Glauber dynamics of a soft Widom–Rowlinson mixture on the kagome lattice

Every site of the kagome lattice (each site has 4 neighbours) has a particle A or B, or none (0). A configuration's weight has a factor 1/3 per bond that joins A to B and 2/3 per particle. At rate 1 each site is redrawn given the rest. Bound the generator's least nonzero decay rate Δ, for all large periodic systems whose sides are multiples of 6 cells.

All bounds and ranges are rounded outwards (lower limits down, upper ones up). The percentage width comes from the printed bounds.

Dobrushin's bound. A one-site difference between two coupled copies heals at rate 1. It spreads to a neighbour no faster than its influence, the total variation by which it changes that neighbour's law. So Δ ≥ 1 − Σ influence. Throughout, outside neighbours are treated as independent, even if shared or adjacent, which only adds cases. A site's law, as one neighbour (the partner) changes, with one row for each value of its odds, up to symmetry:
other neighbours | odds A:0:B without the partner | odds if the partner is A, 0, B | influence (decimals rounded up)
A0B | 2:9:2 | 6:27:2, 2:9:2, 2:27:6 | 4/35
AAB | 6:27:2 | 18:81:2, 6:27:2, 2:27:2 | 356/3131
000 | 2:3:2 | 6:9:2, 2:3:2, 2:9:6 | 4/17
A00 | 6:9:2 | 18:27:2, 6:9:2, 2:9:2 | 140/611
AA0 | 18:27:2 | 54:81:2, 18:27:2, 6:27:2 | 1068/4795
AAA | 54:81:2 | 162:243:2, 54:81:2, 18:81:2 | 0.2199
Here 1 − (4·4/17) gives Δ ≥ 1/17.

Pairs. Minus the generator is a sum H of projectors hₓ = 1 − (conditional average over site x), which commute unless adjacent, so H² ≥ H + Σ{h,h′} over bonds. Also {h,h′} ≥ −c(h + h′), with c the two sites' maximal correlation given the rest. The largest distinct values:
their odds without each other | joint weights | c²
2:3:2, 2:3:2 | [[12,18,4], [18,27,18], [4,18,12]] | 16/289
So the largest c equals the largest influence, and this gains nothing on Dobrushin.

The coefficient of h may depend on the other sites, which h leaves alone. An exact check shows {h,h′} + ah + a′h′ ≥ 0 with these a, listed by the site's odds without its partner, for partner A, 0, B:
54:81:2 → 0.201, 0.16, 0.412; 18:27:2 → 0.215, 0.157, 0.403; 6:27:2 → 0.131, 0.108, 0.201; 6:9:2 → 0.246, 0.174, 0.297; 2:9:2 → 0.147, 0.106, 0.147; 2:27:6 → 0.201, 0.108, 0.131; 2:9:6 → 0.297, 0.174, 0.246; 2:27:18 → 0.403, 0.157, 0.215; 2:81:54 → 0.412, 0.16, 0.201; 2:3:2 → 0.282, 0.201, 0.282
Over its bonds, a site's a add up, for example, to 2·0.157 + 2·0.246 = 0.806 amid AA00; 0.403 + 0.108 + 2·0.147 = 0.805 amid AA0B; 3·0.174 + 0.282 = 0.804 amid A000; 0.297 + 2·0.106 + 0.297 = 0.806 amid A00B; 4·0.201 = 0.804 amid 0000; 3·0.174 + 0.282 = 0.804 amid 000B; 2·0.246 + 2·0.157 = 0.806 amid 00BB. The largest possible sum is 0.806, so Δ ≥ 0.194.

Clusters. A semidefinite program shares the products in H² among the bonds and the connected sets of k sites, so that each set's Σb{h,h′} + Σah is ≥ 0 for every boundary. Then Δ ≥ 1 − Σa, summed over the sets that contain a site.
k | shapes | boundary cases | Δ ≥ (each a constant) | Δ ≥ (each a depends on the neighbours) | unknowns in the latter | seconds
2 | 1 | 55 | 0.0588 | 0.196 | 30 | 0.09
3 | 2 | 441 | 0.195 | 0.288 | 135 | 16
Without the positive products of non-neighbours, k = 3 gives 0.288.

Upper bound. Δ ≤ ⟨H²⟩/⟨H⟩ for any test function. Take Σεₓuₓ, with u = 1, 0, −1 on A, 0, B and ε of one sign. With dₓ = hₓuₓ, the ratio is 1 + 2Σ_bonds Re(ε*ε′)⟨dd′⟩/Σ_sites |ε|²⟨d²⟩. Each average lies between its extremes over all boundary conditions of a surrounding patch:
patch | ⟨d²⟩ | ⟨dd′⟩ | Δ ≤
7 sites (0.04 s) | 0.333 to 0.412 | −0.0758 to −0.0487 | 0.528
10 sites (0.09 s) | 0.339 to 0.385 | −0.0666 to −0.0507 | 0.474
12 sites (0.4 s) | 0.344 to 0.369 | −0.0638 to −0.0514 | 0.443
Per cell, the last is 1 + (−12·0.0514)/(3·0.369). So 0.288 ≤ Δ ≤ 0.443, a width of 35% of the upper bound.